Ground state of 10 particles with the inverse-cube repulsion 1/r³ on a spherical cap

10 identical classical particles lie on the part z ≥ −1/2 of the sphere ρ² + z² = 1 (ρ is the distance from the z axis). Each of the 45 pairs adds v = 1/r³, with r the straight-line distance. Enclose the lowest energy E₀ over all configurations.

Bounds are rounded outwards (lower ones down, upper ones up). Gaps come from the printed bounds.

The tangent in r² at r = 1.49 gives v ≥ 0.75575 − 0.20425r² (rounded outwards). All points lie in a ball of squared radius 1, so Σ_pairs r² ≤ 100, and E₀ ≥ 13.58. A regular 10-gon at ρ = 1 has the distances 0.618, 1.176, 1.618, 1.902, 2. Unrounded, they give v = 4.24, 0.616, 0.236, 0.145, 0.125, so E₀ ≤ 53.0.

The best of 600 numerical descents (point group Cs), with its particles grouped by place on the meridian, and with distances and energies from the unrounded positions:
particles | ρ | z | azimuths φ (°) | nearest r | Σv within
1 | 0.034 | 0.999 | 214 | 1.03 | 0
4 | 0.87 to 0.9 | 0.43 to 0.49 | 82 171 256 346 | 1.01 to 1.05 | 2.387
5 | 0.866 | −0.5 | 0 68 138 214 289 | 0.97 to 1.06 | 5.903
Pairs between rows add 3.567 (1 with 2), 0.962 (1 with 3), 8.145 (2 with 3). The total, verified and rounded up, gives E₀ ≤ 20.97.

Let K(x, x′) = Σ_m K_m(s, s′) cos m(φ − φ′), s being the place on the meridian. If each K_m is a positive semidefinite form in a few functions of s, then Σ_ij K, with i = j included, is a sum of squares. Subtracting it and sharing the one-body terms among the pairs gives E₀ ≥ 45 min [v − 2K(x, x′) + W(x) + W(x′)] with W = −K(x, x)/9. With functions adapted to the trial configuration above, a semidefinite program picks K at sampled positions, and the minimum is then bounded rigorously on small cells that cover all positions. Its dual, the relaxed optimum, is a pair distribution that no configuration need have. The table gives its (uncertified) particle count and mean z in zones cut midway between the rows above. Gaps are relative to 10a|v′(a)| = 29.1, with a = 1.01 the median nearest distance.
functions for m = 0, 1, … | relaxed optimum | lower bound | gap | seconds
3 1 1 | 2.03 at 0.89, 1.26 at 0.69, 6.71 at −0.45 | 13.61 | 25% | 7.6
4 2 2 1 | 0.45 at 0.93, 4.63 at 0.5, 4.92 at −0.49 | 19.09 | 6.5% | 6.7
5 4 3 2 2 | 0.96 at 1, 4.47 at 0.42, 4.57 at −0.5 | 20.46 | 1.8% | 7.6
7 5 5 4 3 3 2 1 | 1 at 1, 4.46 at 0.41, 4.54 at −0.5 | 20.49 | 1.6% | 7.6
9 8 7 6 6 5 4 4 3 2 1 | 1 at 1, 4.44 at 0.42, 4.56 at −0.5 | 20.52 | 1.5% | 11

A harmonic costs nothing on a thin ring where its own sum vanishes. On the trial's largest row, the unrounded angles give Σ_ij cos m(φ − φ′) = 0.02, 8×10⁻⁵, 0.0005, 0.39, 23.79, 0.85, 0.02, 0.02, 1.84, 20.44 for m = 1 to 10. Of the best kernel's gap of 0.45 (with shares from unrounded values), 49% is the trial's Σ_ij K, led by m = 0 (19%), m = 4 (14%), m = 8 (7%) and m = 1 (4%). Passing from sampled positions to whole cells loses 2%, and the rest is pairs above the minimum.

The number n of particles with z > cos(25π/48) ≈ −0.065 is 5 in the trial and 5.44 in the best kernel's relaxed optimum. Once n is fixed, pairs with two, one or no particles there can have separate minima. For n = 5 a new kernel gives 10 × 0.4403 + 25 × 0.45822 + 10 × 0.46379 ≥ 20.49. One more kernel is made for n = 0 to 4 together and one for n = 6 to 10 together (24 s in all), and each n takes the best bound from any kernel, the earlier ones included:
n | E, at least
0 to 2 | 21.54
3 | 21.14
4 | 20.75
5 | 20.52
6 | 20.62
7 | 21.06
8 to 10 | 21.48
Bounds above 20.97 rule out all but n = 4 to 6 for a ground state. In all, 20.52 ≤ E₀ ≤ 20.97, a gap of 1.5% against the tangent's 25%.